²¹F in the p1/2–s1/2–d5/2 shell model with a Gaussian force, spin 5/2

²¹F is modelled as three protons and six neutrons outside an inert ¹²C core, in the finite basis of the orbits 0p1/2, 1s1/2 and 0d5/2 at ε = 0, 3.1 and 3.9 MeV. They interact only through the force v exp(−r₁₂²/(0.6 b)²), for oscillator orbitals of length b, with v = −72, −48, −12 and 30 MeV in triplet-even, singlet-even, triplet-odd and singlet-odd states. Bound E, the lowest of the 606 levels with spin I = 5/2 and either parity.

Bounds are rounded outwards (lower ones down, upper ones up). Gaps come from the printed numbers, and each set of other percentages is rounded to sum to 100%, counting any unlisted rest.

Diagonal elements of the interaction V, in MeV:
p1/2–p1/2, J = 0, 1: −1.07, −1.73
p1/2–s1/2, J = 0, 1: −1.97, −1.19 (T = 0) and −0.15, −0.54 (T = 1)
p1/2–d5/2, J = 2, 3: −2.05, −1.44 (T = 0) and −0.12, −0.76 (T = 1)
s1/2–s1/2, J = 0, 1: −1.35, −2.02
s1/2–d5/2, J = 2, 3: −0.44, −1.43 (T = 0) and −0.61, −0.09 (T = 1)
d5/2–d5/2, J = 0…5: −1.70, −1.15, −0.51, −0.83, −0.26, −1.63
Between J = 0 pairs in p1/2, s1/2, d5/2, V ≈ [−1.07, −0.37, −1.04; −0.37, −1.35, −0.53; −1.04, −0.53, −1.70].

Average over all determinants of protons (p1/2)² (s1/2)¹, neutrons (p1/2)² (s1/2)² (d5/2)². Pair counts times means of the unrounded V, isospin 0 then 1, are 3·(−1.732) + 3·(−1.074) for p1/2–p1/2, 3·(−1.389) + 9·(−0.439) for p1/2–s1/2, 2·(−1.694) + 6·(−0.490) for p1/2–d5/2, 1.5·(−2.020) + 1.5·(−1.346) for s1/2–s1/2, 1·(−1.020) + 5·(−0.302) for s1/2–d5/2 and 1·(−0.440) for d5/2–d5/2. With Σε = 17.1, this centroid, taken without regard to spin, is −13.78.

H is the sum over 36 pairs of V + (ε₁ + ε₂)/8, whose lowest eigenvalues, with their (J, T), are at least −2.339 (1⁺, 0), −2.195 (0⁺, 1), −1.587 (0⁻, 0) and −1.564 (2⁻, 0). So E ≥ 36·(−2.339) ≥ −84.21. By Sasaki's bound one pair state holds at most (9 − 1)/2 = 4 pairs, so filling the multiplets gives E ≥ 12·(−2.339) + 12·(−2.195) + 4·(−1.587) + 8·(−1.564) ≥ −73.27.

Minimizing ⟨H⟩ over two-body density matrices that obey necessary conditions gives a lower bound. Coupled to good angular momentum, the matrix has 30 entries, with ⟨I²⟩ = 35/4 (which fixes the spin only on average) and ⟨T²⟩ ≥ 15/4. D, Q and G require ⟨O†O⟩ ≥ 0 for O = aa, a†a† and a†a, and T1 and T2 require ⟨O†O + OO†⟩ ≥ 0 for a†a†a† and a†a†a, in blocks labelled by the rank, parity and isospin of O. Where a row's optimum clearly violates a block not yet imposed, one is named. The last row gives up isospin averaging, to fix exactly Z = 3 valence protons.
conditions | blocks, largest size | E ≥ | gap | violated eigenvalue | time
D | 16, 3 | −64.64 | 4210% | G(1⁺, 0): −6.7 | 10 ms
DQ | 32, 3 | −57.15 | 3575% | G(0⁻, 0): −3.5 | 30 ms
DG | 36, 3 | −18.76 | 322% | Q(1⁺, 0): −0.046 | 30 ms
DQG | 52, 3 | −18.65 | 313% | T2(1/2⁺, 1/2): −0.10 | 40 ms
+T1 | 75, 8 | −18.24 | 278% | T2(5/2⁺, 1/2): −0.14 | 80 ms
+T2 | 102, 24 | −17.40 | 207% | – | 0.2 s
+sharp Z | 110, 48 | −15.93 | 82% | – | 0.9 s
From above, diagonalization in the better parity sector (1,183 states, 80 ms) gives −14.96. So −15.93 ≤ E ≤ −14.96 MeV, with the lower bound from the +sharp Z row, whose own certificate isn't printed. Gaps to that upper bound are shares of 1.18 MeV, the trial state's gain below the centroid.

In the trial state, the DQG certificate's squares make up its gap of 3.69 MeV (G 70%, D 26%, Q 4%). Of its 20 G blocks, these matter most. Listed, from unrounded values, are the lowest eigenvalue at the DQ optimum, the MeV lost if the block is dropped, its squares' value in the trial state, and the main transitions in its leading square.
block | eigenvalue | loss | value | transitions
(1⁺, 0) | −3.50 | 1.2 | 0.55 | 51% p1/2→p1/2, 33% s1/2→s1/2, 16% d5/2→d5/2
(3⁺, 0) | −1.92 | 1.0 | 0.77 | 64% d5/2→d5/2, 34% d5/2→s1/2
(3⁻, 0) | −1.92 | 0.61 | 0.28 | 89% d5/2→p1/2, 11% p1/2→d5/2
(2⁻, 0) | −1.92 | 0.31 | 0.04 | 99% d5/2→p1/2
(2⁺, 0) | −1.92 | 0.27 | 0.23 | 82% d5/2→s1/2, 16% s1/2→d5/2
(1⁻, 0) | −3.50 | 0.21 | 0.12 | 92% s1/2→p1/2, 8% p1/2→s1/2
(1⁺, 1) | −1.29 | 0.18 | 0.43 | 71% p1/2→p1/2, 17% s1/2→s1/2, 12% d5/2→d5/2
(0⁺, 1) | −0.81 | 0.0084 | 0.06 | 76% p1/2→p1/2, 19% s1/2→s1/2, 5% d5/2→d5/2

The orbits' occupations (uncertified), and the number of pairs in the fullest J = 0 isotriplet:
optimum | p1/2 | s1/2 | d5/2 | pairs
DQ | 2.00 | 2.00 | 5.00 | 24.45
DQG | 3.64 | 2.86 | 2.50 | 2.96
+T1 | 3.78 | 2.66 | 2.56 | 3.07
+T2 | 3.81 | 2.84 | 2.34 | 2.91
diagonalization | 3.93 | 2.45 | 2.62 | 2.94

The lowest level of each of these spins, with the same H, has these two lower bounds and upper bound:
I | DQG | +T2, proton number fixed exactly | E ≤
1/2 | −19.02 | −16.24 | −15.97
3/2 | −18.90 | −16.17 | −14.47
5/2 | −18.65 | −15.93 | −14.96
7/2 | −18.30 | −15.53 | −13.99
9/2 | −17.82 | −14.93 | −14.54
11/2 | −17.19 | −14.06 | −12.60
13/2 | −16.37 | −12.95 | −12.75
These figures can't order I = 3/2 against I = 1/2. Above the I = 1/2 level, I = 5/2 lies at 0.04 to 1.28, I = 9/2 lies at 1.04 to 1.70 and I = 7/2 lies at 0.44 to 2.25 MeV, and I = 11/2 and 13/2 lie above it too. A mixture of the I = 1/2 and 9/2 trial states has the same ⟨I²⟩ as I = 5/2 and an energy of at most −15.49, so no further positivity condition could lift that spin's bound above that energy.